Temple and Schur bounds for Fe₂Ni as a triangle

Sites 1, 2 are Fe³⁺ (s = 5/2); site 3 is Ni²⁺ (s = 1). H = Σ J Sᵢ·Sⱼ over 3 bonds (model values, cm⁻¹):
J = 80 on 1–2
J = 45 on 1–3
J = 44 on 2–3
Bound E(S), the lowest energy of total spin S, and find the ground state's spin.

Bounds are rounded outwards (lower ones down, upper ones up), and the squared elements w and the terms of Schur's sum are rounded up. Errors and differences come from the printed numbers.

With S(…) summing spins, H is H₀ = 80 S₁·S₂ + 44 S(1,2)·S₃ plus V = S₁·S₃. If S(1,2) has spin a, H₀ has Kambe's levels ε = 18 a(a+1) + 22 S(S+1) − 744. Also S₁·S₃ ≥ −1×(5/2 + 1) = −3.5.

By Weyl, a sector's nth level is at least its nth ε − 3.5; ρ is this bound for n = 2. Its first Kambe state has ⟨H⟩ = η ≥ E, where each bond of V adds J × projection factors × the dot product of the groups it joins. V's squared elements w to other states follow from 6j symbols, and only nonzero ones are listed. Temple gives E ≥ η − Σw/(ρ − η) if η < ρ. The Schur complement gives E ≥ L if L < ρ and Σ w/(ε − 3.5 − L) ≤ η − L.

S = 1, 3 multiplets: a = 0 at ε = −700, 1 at −664, 2 at −592.
  η = −700 + 0 = −700, and ρ = −667.5.
  To a = 1 at −664: w < 5.8334
  Temple: E ≥ −700 − 5.8334/32.5 ≥ −700.180.
  Schur: L = −700.179 works, as 5.8334/32.679 ≤ 0.17851 ≤ 0.179.

S = 0, 1 multiplet: a = 1 at ε = −708.
  η = −708 + 1×(1/2)×(−2) = −709, which is E.

Diagonalization certifies −700.163680 ≤ E(1) ≤ −700.163679. Errors from that upper end, relative to η − E ≈ −700 + 700.163679 = 0.163679, with Schur and Ritz keeping the lowest Kambe states exactly:
  Weyl: ≥ −703.5 (2038%)
  Temple: ≥ −700.180 (10%)
  1 state: ≥ −700.179 (9.4%), ≤ −700 (100%)
  2 states: ≥ −700.163683 (<0.01%), ≤ −700.16356 (0.073%)
Second-order perturbation theory, −700 − 5.8334/36 ≈ −700.1620, is too high by 1.0% of η − E.

For other spins Weyl gives E(2) ≥ −579.5 from a = 1, E(3) ≥ −375.5 from a = 2, E(4) ≥ −91.5 from a = 3, and no less for the rest. So S = 0 is lowest, by between −700.16368 + 709 = 8.83632 and −700.163679 + 709 = 8.836321 cm⁻¹.